Ranking seven arrangements of He₃⁴⁺ at R = 1.25 bohr

Two electrons move in the continuum around fixed charges Z = 2, 2 and 2. In atomic units Ĥ is the sum of h = −∇²/2 − ΣZ/r for each electron and the Coulomb energies among the electrons and among the centres. With R = 1.25, the shapes are:
(a) He(1) and He(3) are each a distance R from He(2), at an angle of 90° (C2v, in the yz plane)
(b) He(1) and He(3) are each a distance R from He(2), at an angle of 120° (C2v, in the yz plane)
(c) He(1) and He(3) are each a distance R from He(2), at an angle of 150° (C2v, in the yz plane)
(d) He(1) is a distance R from He(2) and He(3) is 3R/2 from it, at an angle of 60° (Cs)
(e) He(1) is a distance R from He(2) and He(3) is 3R/2 from it, at an angle of 90° (Cs)
(f) He(1) is a distance R from He(2) and He(3) is 3R/2 from it, at an angle of 120° (Cs)
(g) He(1), He(2) and He(3) form an equilateral triangle of side R (D3h)
How are their lowest singlets and triplets ordered?

Bounds are rounded outwards (lower ones down, upper ones up). Widths come from the printed bounds.

Each shape's own Coulomb energy, and certified bounds on its lowest one-electron levels, are:

shape | centres' energy | lower bounds on the levels of h
(a) | 2·4/1.25 + 4/1.7678 ≈ 8.663 | 1a₁ −5.598, 1b₂ −4.367, 2a₁ −3.894
(b) | 2·4/1.25 + 4/2.165 ≈ 8.248 | 1a₁ −5.435, 1b₂ −4.354, 2a₁ −3.636
(c) | 2·4/1.25 + 4/2.415 ≈ 8.056 | 1a₁ −5.364, 1b₂ −4.332, 2a₁ −3.504
(d) | 4/1.25 + 4/1.654 + 4/1.875 ≈ 7.752 | 1a′ −5.238, 2a′ −4.145, 3a′ −3.859
(e) | 4/1.25 + 4/1.875 + 4/2.2535 ≈ 7.108 | 1a′ −5.013, 2a′ −3.965, 3a′ −3.686
(f) | 4/1.25 + 4/1.875 + 4/2.724 ≈ 6.802 | 1a′ −4.916, 2a′ −3.900, 3a′ −3.532
(g) | 3·4/1.25 = 9.6 | 1a₁′ −5.967, 1e′ −4.288, 1a₂″ −3.013

The electrons' repulsion is positive, so filling those levels gives a lower bound, called bare. Bazley's bound restores part of the repulsion, by the Cauchy–Schwarz inequality 1/r₁₂ ≥ (Q r₁₂ Q)⁻¹ on a set Q of orbital pairs. Correlated Gaussians give the upper bound. If that lies below Bazley's bound ρ on the next level of the same symmetry (or a later one, if several are treated together), their residual, weighted by the inverse kinetic energy, gives a third lower bound (Temple and Lehmann). The lowest singlet has no node and so is totally symmetric, while for other spins the lower bounds are taken over every symmetry and Gaussians are tried in the likeliest. The leading configurations' weights are uncertified. Energies below include the centres' own, unrounded. Each enclosure's width is divided by the difference between the table's highest and lowest upper bounds, and braces group overlapping enclosures.

singlet | lowest found | bare | Bazley | best enclosure | width
(a) | ¹A₁ (1a₁)² 96% | −2.534 | −1.526 | [−1.4733755, −1.4733532] | 0.0030%
(b) | ¹A₁ (1a₁)² 95% | −2.623 | −1.614 | [−1.5694213, −1.5694003] | 0.0028%
(c) | ¹A₁ (1a₁)² 94% | −2.672 | −1.662 | [−1.6113561, −1.6113389] | 0.0023%
(d) | ¹A′ (1a′)² 95% | −2.724 | −1.757 | [−1.714041, −1.713764] | 0.037%
(e) | ¹A′ (1a′)² 93% | −2.918 | −1.939 | [−1.893722, −1.893423] | 0.040%
(f) | ¹A′ (1a′)² 93% | −3.031 | −2.037 | [−1.985385, −1.985120] | 0.035%
(g) | ¹A₁′ (1a₁′)² 98% | −2.334 | −1.273 | [−1.22989136, −1.22988680] | 0.00060%

So (f) < (e) < (d) < (c) < (b) < (a) < (g), with (f) the lowest of these by at least 0.091398. Of 21 comparisons with the upper bounds, the bare bounds settle 0, Bazley's 20 and the best 21. Without the centres' energy the order is (g) < (a) < (b) < (c) < (d) < (e) < (f).

triplet | lowest found | bare | Bazley | best enclosure | width
(a) | ³B₂ 1a₁ 1b₂ 99% | −1.303 | −0.632 | [−0.6145142, −0.6144952] | 0.0012%
(b) | ³B₂ 1a₁ 1b₂ 99% | −1.542 | −0.906 | [−0.8910265, −0.8910122] | 0.00090%
(c) | ³B₂ 1a₁ 1b₂ 99% | −1.640 | −1.021 | [−1.0054961, −1.0054849] | 0.00071%
(d) | ³A′ 1a′ 2a′ 99% | −1.631 | −1.031 | [−1.017795, −1.017245] | 0.035%
(e) | ³A′ 1a′ 2a′ 97% | −1.870 | −1.333 | [−1.325666, −1.325306] | 0.023%
(f) | ³A′ 1a′ 2a′ 95% | −2.015 | −1.492 | [−1.480827, −1.480522] | 0.019%
(g) | ³E′ 1a₁′ 1e′ over 99% | −0.655 | 0.089 | [0.10228572, 0.10229398] | 0.00052%

So (f) < (e) < (d) < (c) < (b) < (a) < (g), with (f) the lowest of these by at least 0.154856. Of 21 comparisons with the upper bounds, the bare bounds settle 7, Bazley's 20 and the best 21. Without the centres' energy the order is (g) < (a) < (b) < (c) < (d) < (e) < (f).